Is there a complete gap above band 2 of a rectangular lattice with plane group p2gg?

An atom in the infinite continuum has H = −∇² + V with

V = 5 cos x cos y − 4 cos 2x + 4 sin 2x sin y.

The coordinates are the phases bᵢ·r of the cell's reciprocal basis, so ∇² = ∂x² + 2∂y², with energies in units of ħ²b₁²/2m. Reciprocal vectors G = (h, j) have integer entries, and |G|² = h² + 2j². Bound Δ = min E₃(k) − max E₂(k), over the whole Brillouin zone of the primitive cell.

Bounds are rounded outwards (lower ones down, upper ones up), and squared distances are rounded up. Percentages and bounds on Δ come from the printed numbers, unless marked “before rounding” or “by slope”.

Term by term V ≥ −(5×1 + 4×1 + 4×1) = −13, and subdividing the cell proves V ≥ v = −9.01. Treated as separate oscillators (uncertified), the wells give Δ ≈ 2.4.

well at (in units of π) | per primitive cell | V | curvatures κ | quanta √(2κ) | lowest level
(0, 1) | 2 | −9.00 | 2.92, 28.1 | 2.42, 7.50 | −4.04

Symmetry and time reversal leave 1/4 of the zone, a quadrilateral with corners Γ = (0, 0), X = (1/2, 0), Y = (0, 1/2) and S = (1/2, 1/2), where |k|² ≤ 3/4. Plane waves up to a cutoff give upper bounds. On the rest H(k) ≥ d(G) = (|G| − |k|max)² − 9.01. If every d exceeds −1.2, subtracting Σ V|G⟩⟨G|V/(d + 1.2) over them (Schur) gives a lower matrix, whose levels below −1.2 are lower bounds at every k. Where a coarse search puts the edges, the two matrices give:

G² up to | waves | least d | E₂ at (0, 1/5) | E₃ at S
4 | 11 | (√6 − 0.866)² − 9.01 ≈ −6.5 | ≤ −2.57, no lower bound | ≤ 0.38, no lower bound
11 | 27 | (√12 − 0.866)² − 9.01 ≈ −2.3 | ≤ −4.00, no lower bound | ≤ −1.09, no lower bound
22 | 51 | (√24 − 0.866)² − 9.01 ≈ 7.3 | [−4.228, −4.162] | [−1.416, −1.335]
44 | 101 | (√48 − 0.866)² − 9.01 ≈ 27.7 | [−4.18391, −4.18379] | [−1.36762, −1.36721]

With 101 waves, the symmetry points and corners show that Δ ≤ −1.36 + 4.19 = 2.83:

k | levels for V = 0 | lower bands, roughly | E₂ | E₃
Γ | 0, 1 (×2) | −4.2 | [−4.19, −4.18] | [−1.29, −1.28]
X | 1/4 (×2), 9/4 (×6) | −4.2 | [−4.20, −4.19] | [−1.28, −1.27]
Y | 1/2 (×2), 3/2 (×4) | −4.2 | [−4.19, −4.18] | [−1.37, −1.36]
S | 3/4 (×4) | −4.2 | [−4.19, −4.18] | [−1.37, −1.36]

In between, use that H(k) − |k|² is affine in k. Cut the domain into six cells and freeze the two lowest states of each centre. Their top Ritz value is at least E₂ and convex in k, so the corners prove E₂ ≤ −4.10:

corners | top Ritz value there
Γ, (0, 1/4), (1/4, 1/4) | −4.12, −4.16, −4.14
Γ, X, (1/4, 1/4) | −4.10, −4.11, −4.13
(0, 1/4), Y, (1/4, 1/4) | −4.16, −4.12, −4.14
(1/4, 1/4), Y, S | −4.12, −4.10, −4.10
(1/4, 1/4), X, (1/2, 1/4) | −4.14, −4.13, −4.17
(1/4, 1/4), (1/2, 1/4), S | −4.14, −4.17, −4.12

For E₃, cut the domain afresh, and in each cell add to the lower matrix a large multiple of the projector on the centre's two lowest states. That has rank two, so the least eigenvalue μ is still at most E₃. For any point c, μ − |k − c|² is concave in k, so its least value at the corners bounds the whole cell. With rounded entries this gives E₃ ≥ −1.49:

corners | μ there | c | squared distance to c | least difference
Γ, (0, 1/4), (1/4, 1/4) | −1.34, −1.35, −1.36 | (0.14, 0.14) | 0.06, 0.05, 0.04 | −1.40
Γ, X, (1/4, 1/4) | −1.33, −1.33, −1.37 | (0.25, 0.1) | 0.09, 0.09, 0.05 | −1.42
(0, 1/4), Y, (1/4, 1/4) | −1.35, −1.43, −1.36 | (0.08, 0.42) | 0.07, 0.02, 0.09 | −1.45
(1/4, 1/4), Y, S | −1.37, −1.42, −1.42 | (0.25, 0.49) | 0.12, 0.07, 0.07 | −1.49
(1/4, 1/4), X, (1/2, 1/4) | −1.36, −1.34, −1.35 | (0.36, 0.14) | 0.04, 0.06, 0.05 | −1.40
(1/4, 1/4), (1/2, 1/4), S | −1.36, −1.35, −1.43 | (0.42, 0.42) | 0.09, 0.07, 0.02 | −1.45

Conversely, E₂ ≥ −4.18391 at (0, 1/5) and E₃ ≤ −1.36721 at S, so Δ ≤ 2.81670. The slack is the distance to that, as a share of its size. Now bisect the worst cell repeatedly, each half keeping its parent's bound if that is better. Here the corner values and distances aren't rounded. For comparison, the last column uses only that √(E + 9.01) has slope at most 1 in k, with at least as many cells.

cells | max E₂ ≤ | min E₃ ≥ | Δ ≥ | slack | time | Δ ≥, by slope
2 + 2 | −3.93 | −1.71 | 2.22 | 21% | 16 ms | −2.13
6 + 6 | −4.10 | −1.48 | 2.62 | 7.0% | 66 ms | 0.08
24 + 24 | −4.163 | −1.387 | 2.776 | 1.4% | 0.3 s | 1.44
100 + 100 | −4.1800 | −1.3683 | 2.8117 | 0.18% | 1.3 s | 2.13
400 + 400 | −4.18358 | −1.36762 | 2.81596 | 0.026% | 5.3 s | 2.49

So 2.81596 ≤ Δ ≤ 2.81670, and the gap is complete. Before rounding, the cutoff's uncertainty in the two levels behind the upper bound makes up 72% of this interval. The cells that could still hold the edges are too spread out to locate them. The oscillator estimate is about 0.85 times the gap.

The same proof at other depths gives:

V scaled by | max E₂ | min E₃ | Δ
0.25 | [0.13, 0.15] | [0.87, 0.88] | [0.72, 0.75]
0.5 | [−1.15, −1.13] | [0.52, 0.53] | [1.65, 1.68]
0.75 | [−2.62, −2.59] | [−0.28, −0.27] | [2.31, 2.35]
1 | [−4.18391, −4.18358] | [−1.36762, −1.36721] | [2.81596, 2.81670]